Classical Heisenberg spins on the stacked kagome lattice, with J₁, J₁′, J₂, J₃ and J₄′

The infinite stacked kagome lattice consists of the integer points (x, y, z) with x and y not both even, with metric R² = x² + xy + y² + z². Each site has a classical unit vector S in three dimensions, and H = Σ J Sᵢ·Sⱼ, counting each pair once, with couplings labelled by symmetry class.

class | R² | example | pairs per site
1 | 1 | (1,0,0) to (0,1,0), Δz = 0 | 2
1′ | 1 | (1,0,0) to (1,0,1), Δz = ±1 | 1
2 | 2 | (0,1,0) to (1,0,1) | 4
3 | 3 | (−1,0,0) to (0,1,0) | 2
4′ | 4 | (0,1,0) to (2,1,0), ends share 1 class-1 neighbour | 2

Bound the ground-state energy per site, E₀, for (J₁, J₁′, J₂, J₃, J₄′) = (4, 1, 1, −1, −1), (10, −7, 6, 2, 4), (−10, 3, 2, 2, 7) and (6, 4, −2, −1, −1).

Decimal bounds are rounded outwards (lower ones down, upper ones up). Gaps come from the printed bounds.

The Luttinger–Tisza method relaxes |S| = 1 on every site to ⟨|S|²⟩ = 1 on average. The energy is then a quadratic form in Fourier modes, so E₀ ≥ min λ(k), where λ is the lowest eigenvalue of Λ = ½ Σ J e^(ik·r), summed over the separations r from one sublattice to another. Here k·r = ux + vy + wz, and the sublattices are those of (0,1,0), (1,0,0) and (1,1,0). The nonzero upper entries are
Λ₁₁ = J₁′ cos w + J₄′(cos 2u + cos(2u−2v))
Λ₁₂ = J₁ cos(u−v) + J₂(cos(u−v+w) + cos(u−v−w)) + J₃ cos(u+v)
Λ₁₃ = J₁ cos u + 2J₂ cos u cos w + J₃ cos(u−2v)
Λ₂₂ = J₁′ cos w + J₄′(cos(2u−2v) + cos 2v)
Λ₂₃ = J₁ cos v + 2J₂ cos v cos w + J₃ cos(2u−v)
Λ₃₃ = J₁′ cos w + J₄′(cos 2u + cos 2v)

Symmetric points of the zone, with some exact eigenvalues, are:
k₁ = (0°, 0°, 0°): J₁′ + 2J₄′ − J₁ − 2J₂ − J₃ (×2), 2J₁ + J₁′ + 4J₂ + 2J₃ + 2J₄′
k₂ = (90°, 0°, 0°): J₁′ − 2J₄′, J₁′ + J₃ − J₁ − 2J₂, J₁ + J₁′ + 2J₂ − J₃
k₃ = (60°, −60°, 0°): J₁′ + 2J₃ − J₁ − 2J₂ − J₄′, (J₁ + 2J₁′ + 2J₂ − 2J₃ − 2J₄′)/2 (×2)
k₄ = (0°, 0°, 180°): 2J₁ − J₁′ − 4J₂ + 2J₃ + 2J₄′, 2J₂ + 2J₄′ − J₁ − J₁′ − J₃ (×2)
k₅ = (90°, 0°, 180°): −J₁′ − 2J₄′, J₁ − J₁′ − 2J₂ − J₃, 2J₂ + J₃ − J₁ − J₁′
k₆ = (120°, 60°, 180°): (J₁ − 2J₁′ − 2J₂ − 2J₃ − 2J₄′)/2 (×2), 2J₂ + 2J₃ − J₁ − J₁′ − J₄′

For (4, 1, 1, −1, −1), in terms of each class's mean C = ⟨Sᵢ·Sⱼ⟩, the energy per site is E = 8C₁ + C₁′ + 4C₂ − 2C₃ − 2C₄′ ≥ −17. A squared sum of the spins a, b, c, … of a cluster is never negative, and averaging it over the cluster's symmetry images constrains these means. Brackets give the classes of its pairs. Elaborate squares can do better than simple ones, but are listed only where they match the best bound from λ.
On the equilateral triangle a (1,0,0), b (0,1,0), c (1,1,0) [all pairs in class 1], ⟨|a + b + c|²⟩ = 3 + 6C₁, so L₁ = 1 + 2C₁ ≥ 0.
On the rectangle a (1,0,0), b (0,1,0), c (2,1,0), d (1,2,0) [ab, cd in class 1; ac, bd in 3; ad, bc in 4′], ⟨|a + b − c − d|²⟩ = 4 + 4C₁ − 4C₃ − 4C₄′, so L₂ = 1 + C₁ − C₃ − C₄′ ≥ 0.
On a (1,0,0), b (0,1,0), c (1,1,0), d (1,0,1), e (0,1,1) [ab, ac, bc, de in 1; ad, be in 1′; ae, bd, cd, ce in 2], ⟨|a + b + 2c + d + e|²⟩ = 8 + 12C₁ + 4C₁′ + 12C₂, so L₃ = 2 + 3C₁ + C₁′ + 3C₂ ≥ 0. So E + 6 = L₁ + 2L₂ + (4/3)L₃ + (1/3)(1 − C₁′) ≥ 0.
In floating point, λ = −6, −6, −6, −4, −4, −4 at the symmetric points. The least found is −6, at k₁, k₂ and k₃.
Coplanar spins at azimuth k·r + φ on the site at r (one φ for each sublattice), with k = (60°, −60°, 0°), φ = (0°, 0°, 180°), all at polar angle 90° (as whenever none is given), have C = (−1/2, 1, −1/2, 1, −1/2) and E = −6. So E₀ = −6. Relative to the size of the upper bound, the gaps were 183% (bonds) and 0 (squares). The lower bound used only ⟨|S|²⟩ = 1, so it holds for every mode. The uniform mode has eigenvalue 9, so at magnetization M, E ≥ −6 + 15M², and a field h ≥ 30, which adds −hM, saturates the spins.

For (10, −7, 6, 2, 4), E = 20C₁ − 7C₁′ + 24C₂ + 4C₃ + 8C₄′ ≥ −63.
On a (1,0,0), b (0,1,0), c (1,1,0), d (2,1,0) [ab, ac, bc, cd in 1; ad in 3; bd in 4′], ⟨|a + 2b + 2c + d|²⟩ = 10 + 20C₁ + 2C₃ + 4C₄′, so L₄ = 5 + 10C₁ + C₃ + 2C₄′ ≥ 0.
On the tetrahedron a (1,0,0), b (0,1,0), c (2,1,0), d (1,1,1) [ab in 1; ad, bd, cd in 2; ac in 3; bc in 4′], ⟨|a + 2b + c + 2d|²⟩ = 10 + 4C₁ + 16C₂ + 2C₃ + 4C₄′, so L₅ = 5 + 2C₁ + 8C₂ + C₃ + 2C₄′ ≥ 0. So E + 29 = 2L₁ + L₄ + 3L₅ + 7(1 − C₁′) ≥ 0.
Here λ = −23, −27, −29, 15, −1, 0 at the symmetric points. The least found is −29, at k₃.
Coplanar spins with k = (60°, −60°, 0°), φ = (0°, 0°, 180°) have C = (−1/2, 1, −1/2, 1, −1/2) and E = −29. So E₀ = −29. The gaps were 117% (bonds) and 0 (squares).

For (−10, 3, 2, 2, 7), E = −20C₁ + 3C₁′ + 8C₂ + 4C₃ + 14C₄′ ≥ −49.
On the sites of L₂, ⟨|a − b − c + d|²⟩ = 4 − 4C₁ − 4C₃ + 4C₄′, so L₆ = 1 − C₁ − C₃ + C₄′ ≥ 0.
On (0,1,0), (2,1,0), (1,1,1) [ac, bc in 2; ab in 4′], L₇ = ⟨|a + b + c|²⟩ = 3 + 4C₂ + 2C₄′ ≥ 0.
On a (1,0,0), b (0,1,0), c (1,1,0), d (2,1,0), e (1,2,0) [ab, ac, bc, cd, ce, de in 1; ad, be in 3; ae, bd in 4′], ⟨|a + b − 2c + d + e|²⟩ = 8 − 12C₁ + 4C₃ + 4C₄′, so L₈ = 2 − 3C₁ + C₃ + C₄′ ≥ 0. So E + 25 = 2L₆ + 2L₇ + 6L₈ + 3(1 + C₁′) + 2(1 + C₄′) ≥ 0.
Here λ = 9, −11, −9, −13, −19, −19 at the symmetric points. The least found is −21.8081, at k = (83.8°, 41.9°, 180°). A grid of N steps along each reciprocal period misses at most B(2π/N)²/8, where B sums bounds on Λ's second derivatives in those phases. With B = 55, the grids N = 8, 64, 8192 (refined only where needed, in interval arithmetic) have the least λ = −21.6941, −21.8071, −21.80809, and so prove E₀ ≥ −26.0, −21.874, −21.8081, in 0.9 s. The eigenvector there would need |S|² = (0.91, 1.18, 0.91) on the sublattices.
Coplanar spins with k = (81.5°, 40.8°, 180°), φ = (0°, 0°, 0°) have C = (0.554313, −1, −0.554313, −0.022410, −0.220229) and E ≤ −21.6936. So −21.8081 ≤ E₀ ≤ −21.6936. The gaps were 126% (bonds), 15% (squares) and 0.53% (Luttinger–Tisza).

For (6, 4, −2, −1, −1), E = 12C₁ + 4C₁′ − 8C₂ − 2C₃ − 2C₄′ ≥ −28.
On (1,0,0), (0,1,0), (1,1,1) [ab in 1; ac, bc in 2], L₉ = ⟨|a + b − c|²⟩ = 3 + 2C₁ − 4C₂ ≥ 0. So E + 15 = 3L₁ + 2L₂ + 2L₉ + 4(1 + C₁′) ≥ 0.
Here λ = 1, 1, 1, −15, −15, −15 at the symmetric points. The least found is −15, at k₄, k₅ and k₆.
Coplanar spins with k = (120°, 60°, 180°), φ = (0°, 180°, 0°) have C = (−1/2, −1, 1/2, 1, −1/2) and E = −15. So E₀ = −15. The gaps were 87% (bonds) and 0 (squares).